The three lowest ³D° levels of Be²⁺, with the repulsion screened at κ = 0.8

Two electrons move in continuous space around a fixed nucleus of charge 4. In atomic units,
H = p₁²/2 + p₂²/2 − 4/r₁ − 4/r₂ + exp(−0.8r₁₂)/r₁₂.
The ³D° sector has L = 2, odd parity and antisymmetry in the positions of 1 and 2. It has no s orbitals, so its continuum starts at E∞ = −2, the 2p energy of Be³⁺. Enclose its lowest levels E₁ ≤ E₂ ≤ E₃, relative to the binding energies Bₖ = E∞ − Eₖ, taking the bound on E₄ from a homotopy.

Bounds and the final ranges are rounded outwards (lower ends down, upper ends up), but Ritz values along the path to the nearest. Gaps, shortfalls and margins come from the printed numbers, unless stated otherwise.

The start. Dropping exp(−0.8r₁₂)/r₁₂ leaves the hydrogenic H(0), whose lowest ³D° levels are at least −2.8889 (2p3d), −2.5000 (2p4d), −2.3200 (2p5d), −2.2223 (2p6d), −2.1633 (2p7d), −2.1250 (2p8d), −2.0988 (2p9d), −2.0800 (2p10d), −2.0662 (2p11d) and −2.0556 (2p12d).

The homotopy. H(t) = H(0) + t × exp(−0.8r₁₂)/r₁₂ increases with t, so a lower bound on a level holds for all later t. Each step picks a t at which level j is still under the known bound ρ on level j + 1, and bounds level j by Temple's inequality, Eⱼ ≥ ⟨H⟩ − σ²/(ρ − ⟨H⟩), for a function of 170 terms with variance σ². It starts from H(0)'s level 5, and rounds each bound down:
t | known | ⟨H(t)⟩ | σ² | new
1 | E₅ ≥ −2.1633 | −2.21530 | 8.01e-7 | E₄ ≥ −2.2154
So the index falls from 5 to 4, and that level's Ritz value at t = 1 is −2.2153.

The lowest Ritz values along the path, in the homotopy's space of 170 terms:
t | E₁ | E₂ | E₃ | E₄
0 | −2.8889 | −2.5000 | −2.3200 | −2.2222
0.25 | −2.8692 | −2.4932 | −2.3168 | −2.2204
0.5 | −2.8507 | −2.4867 | −2.3137 | −2.2187
0.75 | −2.8334 | −2.4804 | −2.3106 | −2.2170
1 | −2.8171 | −2.4744 | −2.3077 | −2.2153

Temple and Lehmann. Take the bound on E₄ as ρ = −2.2154. No level lies between E₃ and ρ, so (H − E₃)(H + 2.2154) ≥ 0. Any ψ with ⟨H⟩ < −2.2154 and variance σ² then gives E₃ ≥ ⟨H⟩ − σ²/(−2.2154 − ⟨H⟩). Temple's bound uses the third Rayleigh–Ritz function, and Lehmann's the function that maximizes the right-hand side, among
ψ = [Aw₂P(Ω) + Aw₁P(Ω − 2)] exp(−2r₁ − r₂) + Aw₂P(Ω − 2) exp(−3r₁ − 3r₂) − (1 ↔ 2),
where wⱼ = xⱼ + iyⱼ, A = w₁z₂ − z₁w₂, and each P(n) is any polynomial of degree n in r₁, r₂, r₁₂ (absent for n < 0). The table gives the Ritz upper bound, that function's variance, the two lower bounds, and the gap from Lehmann to Ritz.
Ω | terms | Ritz | σ² | Temple | Lehmann | gap/B₃ | seconds
1 | 4 | −1.19 | 1.76 | – | – | – | 0.03
2 | 12 | −2.2192 | 0.113 | −32 | −2.48 | 0.85 | 0.08
3 | 28 | −2.3009 | 0.00982 | −2.42 | −2.321 | 0.065 | 0.2
4 | 55 | −2.3071 | 0.00133 | −2.322 | −2.3084 | 0.0042 | 0.4
5 | 96 | −2.307671 | 8.28e-5 | −2.30857 | −2.307740 | 2.2e-4 | 0.8
6 | 154 | −2.3076931 | 4.10e-6 | −2.307738 | −2.3076975 | 1.4e-5 | 2
Up to Ω = 1 the Ritz value exceeds −2.2154, so no lower bound is given. Interval arithmetic certifies −2.3076975 ≤ E₃ ≤ −2.3076931, and the upper bound gives the scale B₃ ≈ 0.3077.

A certificate of 10 terms:
ψ = (r₂ + 0.14r₁₂ − 0.54r₂² − 0.054r₂r₁₂ + 0.065r₂³ + 0.0022r₂r₁₂²) Aw₂ exp(−2r₁ − r₂) + (0.26 − 0.053r₂) Aw₁ exp(−2r₁ − r₂) + (2.5r₂ + 2.5r₁) Aw₂ exp(−3r₁ − 3r₂) − (1 ↔ 2)
has ⟨H⟩ ≈ −2.2990 and σ² ≈ 0.00249. Subtracting 0.00249/0.0836 gives E₃ ≥ −2.329, which is 0.069 B₃ short of the upper bound. Refitting without each term in turn, with unrounded coefficients, multiplies the shortfall by 8.1, 1.8, 8.8, 1.4, 9.3, 1.2, 1.9, 1.4, 2.6, 2.0. With so few terms the bound is still weaker than H(0)'s −2.3200.

Uncertified moments of three trial functions for E₃, where a cusp is the mean logarithmic slope of ψ/A at contact:
function | Ritz, Ω = 2 | Lehmann, Ω = 2 (mostly level 2) | Ritz, Ω = 6
⟨r₁⟩ = ⟨r₂⟩ | 3.302 | 3.564 | 5.111
⟨r₁₂⟩ | 5.530 | 6.025 | 9.076
⟨1/r₁₂⟩ | 0.2907 | 0.2075 | 0.1476
cusp in r₁ (Kato's value: −2) | −1.893 | −2.004 | −1.999

Level 2. The lower bound on E₃, rounded down, now serves as ρ = −2.308, with
ψ = [Aw₂P(Ω) + Aw₁P(Ω − 2)] exp(−2r₁ − 1.3r₂) + Aw₂P(Ω − 2) exp(−3r₁ − 3r₂) − (1 ↔ 2).
Ω | terms | Ritz | σ² | Temple | Lehmann | gap/B₂ | seconds
1 | 4 | −2.314 | 0.153 | −28 | −2.83 | 1.1 | 0.04
2 | 12 | −2.460 | 0.0213 | −2.61 | −2.503 | 0.091 | 0.1
3 | 28 | −2.4734 | 0.00256 | −2.489 | −2.4754 | 0.0042 | 0.2
4 | 55 | −2.47432 | 1.89e-4 | −2.4755 | −2.47444 | 2.5e-4 | 0.4
5 | 96 | −2.4743635 | 8.11e-6 | −2.474413 | −2.4743694 | 1.2e-5 | 1
6 | 154 | −2.47436490 | 3.08e-7 | −2.4743668 | −2.47436527 | 7.8e-7 | 2
At Ω = 2, by the unrounded values, Lehmann gives up about 0.0066 in ⟨H⟩ to cut σ² from 0.0213 to 0.00703. So −2.47436527 ≤ E₂ ≤ −2.47436490, and the upper bound gives the scale B₂ ≈ 0.4744.

A certificate of 9 terms:
ψ = (1 − 0.25r₂ + 0.17r₁₂ + 0.12r₂² − 0.036r₁₂² − 0.045r₂³ − 0.015r₂²r₁₂ + 0.011r₂r₁₂²) Aw₂ exp(−2r₁ − 1.3r₂) + (−0.34r₁) Aw₂ exp(−3r₁ − 3r₂) − (1 ↔ 2)
has ⟨H⟩ ≈ −2.47079 and σ² ≈ 0.00107. Subtracting 0.00107/0.16279 gives E₂ ≥ −2.4774, which is 0.0064 B₂ short of the upper bound. Refitted without each term in turn, the shortfall grows by factors of 16, 1.6, 5.1, 1.8, 2.3, 6.9, 1.6, 1.7, 1.1.

Where the slack in E₂ is. By quadrature, each range of the larger distance holds these shares of the Ritz function's probability and variance:
max(r₁, r₂) | probability at Ω = 5 | σ² at Ω = 2 | σ² at Ω = 5
below 0.5 | < 0.1% | 8.7% | 28.7%
0.5 to 2 | 8.8% | 57.8% | 38.5%
2 to 6 | 47.8% | 26.1% | 19.0%
6 to 10 | 42.1% | 7.2% | 9.2%
above 10 | 1.3% | 0.2% | 4.6%

Level 1. The lower bound on E₂, rounded down, now serves as ρ = −2.475, with
ψ = [Aw₂P(Ω) + Aw₁P(Ω − 2)] exp(−2r₁ − 1.3r₂) + Aw₂P(Ω − 2) exp(−3r₁ − 3r₂) − (1 ↔ 2).
Ω | terms | Ritz | σ² | Temple | Lehmann | gap/B₁ | seconds
0 | 1 | −2.811 | 0.0115 | −2.846 | −2.846 | 0.043 | 0.01
1 | 4 | −2.81657 | 0.00271 | −2.8246 | −2.8235 | 0.0085 | 0.02
2 | 12 | −2.81702 | 5.80e-4 | −2.8188 | −2.8183 | 0.0016 | 0.08
3 | 28 | −2.81709 | 9.18e-5 | −2.81736 | −2.81729 | 2.4e-4 | 0.2
4 | 55 | −2.8170976 | 1.11e-5 | −2.817131 | −2.817121 | 2.9e-5 | 0.3
5 | 96 | −2.8170984 | 1.07e-6 | −2.8171016 | −2.8171007 | 2.8e-6 | 0.8
So −2.8171007 ≤ E₁ ≤ −2.8170984, and the upper bound gives the scale B₁ ≈ 0.8171.

A certificate of 8 terms:
ψ = (1 + 0.11r₂ − 0.044r₁ + 0.21r₁₂ + 0.011r₁r₁₂ − 0.043r₁₂² + 0.003r₁₂³) Aw₂ exp(−2r₁ − 1.3r₂) + (0.06) Aw₁ exp(−2r₁ − 1.3r₂) − (1 ↔ 2)
has ⟨H⟩ ≈ −2.817029 and σ² ≈ 2.64e-4. Subtracting 2.64e-4/0.342029 gives E₁ ≥ −2.81781, which is 8.7e-4 B₁ short of the upper bound. Refitted without each term in turn, the shortfall grows by factors of 30, 3.1, 1.8, 9.9, 1.6, 4.1, 2.1, 1.9.

What mattered for E₁. With the space at Ω = 4 restricted in one way at a time, the unrounded bounds lie this far from the unrounded Ritz value at Ω = 5, in units of B₁:
restriction | terms | Ritz above | Lehmann below
full space | 55 | 8.9e-7 | 2.7e-5
without exp(−3r₁ − 3r₂) | 45 | 2.0e-6 | 5.1e-5
no r₁₂ in P | 27 | 0.0014 | 0.0022
even powers of r₁₂ in P | 36 | 2.6e-4 | 0.0016
P linear in r₁₂ | 43 | 6.9e-5 | 9.7e-4
P quadratic in r₁₂ | 51 | 3.7e-6 | 1.1e-4
only the factor Aw₂ | 45 | 1.0e-6 | 3.0e-5

What the starting level buys:
start at t = 0 | steps in t | E₄ ≥ | margin over E₃'s upper bound, in B₃
E₄ ≥ −2.2223 | none | −2.2223 | 0.28
E₅ ≥ −2.1633 | 1 | −2.2154 | 0.30
E₆ ≥ −2.125 | 1, 1 | −2.2154 | 0.30
E₇ ≥ −2.0988 | 1, 1, 1 | −2.2154 | 0.30
E₈ ≥ −2.08 | 1, 1, 1, 1 | −2.2154 | 0.30
E₉ ≥ −2.0662 | 1, 1, 1, 1, 1 | −2.2154 | 0.30
E₁₀ ≥ −2.0556 | 1, 1, 1, 1, 1, 1 | −2.2154 | 0.30

What follows. One unit of energy is about 27.211 eV, and the approximate values come from the lower ends. The last 2 columns show how far each lower bound falls short of the best upper one, divided by that level's scale.
k | Bₖ | ≈ Bₖ in eV | H(0) | Lehmann
1 | 0.8170984 to 0.8171007 | 22.2 | 0.088 | 2.8e-6
2 | 0.47436490 to 0.47436527 | 12.9 | 0.054 | 7.8e-7
3 | 0.3076931 to 0.3076975 | 8.37 | 0.040 | 1.4e-5
The fourth ³D° level is bound by at most 0.22.